A massless particle in a potential that changes its power in one dimension: local-energy bounds for a nonlocal operator

In the continuum in one dimension (ħ = c = 1), H = |p| + V(r), where |p| = √(−∇²), r = |x| and V = 30(1 + r²)^(1/4). Bound the lowest level E for even parity and odd parity. Gaps are relative to the kinetic energy.

Bounds are rounded outwards (lower ones down, upper ones up). Gaps come from the printed numbers.

Dividing out x turns the odd sector into the radial problem in D = 3 dimensions, and the even one has D = 1. The kernel of |p| is negative off the diagonal, so Barta's inequality survives: E ≥ inf L, with L = V + (|p|ψ)/ψ, for any positive ψ. Take ψ = z^h Q(z), with z = a²/(a² + r²), h = (D + 1)/2 and a polynomial Q. Since z^h is the Poisson kernel, |p| acts on it by a derivative in a, and further derivatives give |p|z^(h+j) = z^h Tⱼ(z)/a, with T₀ = 2hz − 1 and Tⱼ₊₁ = Tⱼ + [Tⱼ/2 − (1 − z)(hTⱼ + zTⱼ′)]/(h + j). For each number of terms, a is chosen anew and linear programs choose Q, which is rounded to integers, and interval arithmetic proves each infimum. The tables show L at a few radii, the Ritz upper bound from the same functions, and the gap between the two bounds.

For even parity, D = 1, and the recursion starts with T₀ = −1 + 2z, T₁ = −1/2 − 2z + 4z², T₂ = −3/8 − 3z/4 − 3z² + 6z³ and T₃ = −5/16 − z/2 − z² − 4z³ + 8z⁴.
- a = 0.6 and Q = 1 give L = V + (−5 + 10z)/3 ≥ 31.62, tightest at r ≈ 0.22. This ψ has ⟨|p|⟩ = 5/6 and ⟨V⟩ ≈ 31.5826.
- a = 0.8 and Q = 1 + 108z give L = V + (−275 − 1070z + 2160z²)/(4Q) ≥ 31.82, tightest at r ≈ 0.29.
- a = 1 and Q = 1 − 5z + 23z² give L = V + (−57 − 42z − 712z² + 1104z³)/(8Q) ≥ 31.901, tightest at r ≈ 0.34.
- a = 1.2 and Q = 1 + 213z − 639z² + 888z³ give L = V + (−5815 − 15550z + 75240z² − 295440z³ + 284160z⁴)/(48Q) ≥ 31.9166, tightest at r = 0.
- a = 1.2 and Q = 14 − 3z + 727z² − 1409z³ + 3011z⁴ − 739z⁵ give L ≥ 31.92575, tightest at r ≈ 0.43.
terms | L(0.04) | L(0.12) | L(0.25) | L(0.5) | L(1.2) | lower | upper | gap | lower bound's time
1 | 31.66 | 31.65 | 31.63 | 32.02 | 36.49 | 31.62 | 32.416 | 64% | 6 ms
2 | 31.87 | 31.85 | 31.82 | 31.95 | 34.58 | 31.82 | 31.934 | 9.2% | 0.1 s
3 | 31.927 | 31.921 | 31.907 | 31.923 | 32.262 | 31.901 | 31.9263 | 2.0% | 0.1 s
4 | 31.9167 | 31.9174 | 31.9197 | 31.9217 | 32.548 | 31.9166 | 31.92607 | 0.76% | 0.2 s
6 | 31.92579 | 31.92580 | 31.92581 | 31.92578 | 31.93198 | 31.92575 | 31.925879 | 0.010% | 0.3 s
With up to eight terms Ritz reaches 31.925878, which leaves a gap of 0.010% of the kinetic energy, itself about 1.24.

For odd parity, D = 3, and the recursion starts with T₀ = −1 + 4z, T₁ = −1/4 − 2z + 6z², T₂ = −1/8 − z/2 − 3z² + 8z³ and T₃ = −5/64 − z/4 − 3z²/4 − 4z³ + 10z⁴.
- a = 0.6 and Q = 1 give L = V + (−5 + 20z)/3 ≥ 33.98, tightest at r ≈ 0.51. This ψ has ⟨|p|⟩ = 5/2 and ⟨V⟩ ≈ 32.093.
- a = 0.8 and Q = 1 + 293z give L = V + (−1485 − 11640z + 35160z²)/(16Q) ≥ 34.17, tightest at r ≈ 0.52.
- a = 1 and Q = 1 − 8z + 36z² give L = V + (−7 + 4z − 312z² + 576z³)/(2Q) ≥ 34.312, tightest at r ≈ 0.52.
- a = 1.2 and Q = 1 + 879z − 3655z² + 5582z³ give L = V + (−31995 − 211520z + 1928400z² − 8250880z³ + 8931200z⁴)/(192Q) ≥ 34.3796, tightest at r ≈ 0.40.
- a = 1.2 and Q = 6 − 51z + 1290z² − 4398z³ + 9514z⁴ − 3079z⁵ give L ≥ 34.38612, tightest at r ≈ 0 and 0.54.
terms | L(0.08) | L(0.25) | L(0.5) | L(1) | L(2.5) | lower | upper | gap | lower bound's time
1 | 34.93 | 34.47 | 33.99 | 35.77 | 47.92 | 33.98 | 34.593 | 22% | 6 ms
2 | 34.65 | 34.45 | 34.18 | 35.31 | 44.21 | 34.17 | 34.398 | 8.1% | 0.1 s
3 | 34.489 | 34.413 | 34.313 | 34.760 | 39.878 | 34.312 | 34.3877 | 2.7% | 0.1 s
4 | 34.3877 | 34.3824 | 34.3812 | 34.3849 | 45.91 | 34.3796 | 34.38693 | 0.26% | 0.2 s
6 | 34.38627 | 34.38675 | 34.38617 | 34.38702 | 35.557 | 34.38612 | 34.386719 | 0.021% | 0.2 s
With up to eight terms Ritz reaches 34.386719, which leaves a gap of 0.021% of the kinetic energy, itself about 2.81.

The step from even parity to odd parity is between 2.46024 and 2.46097.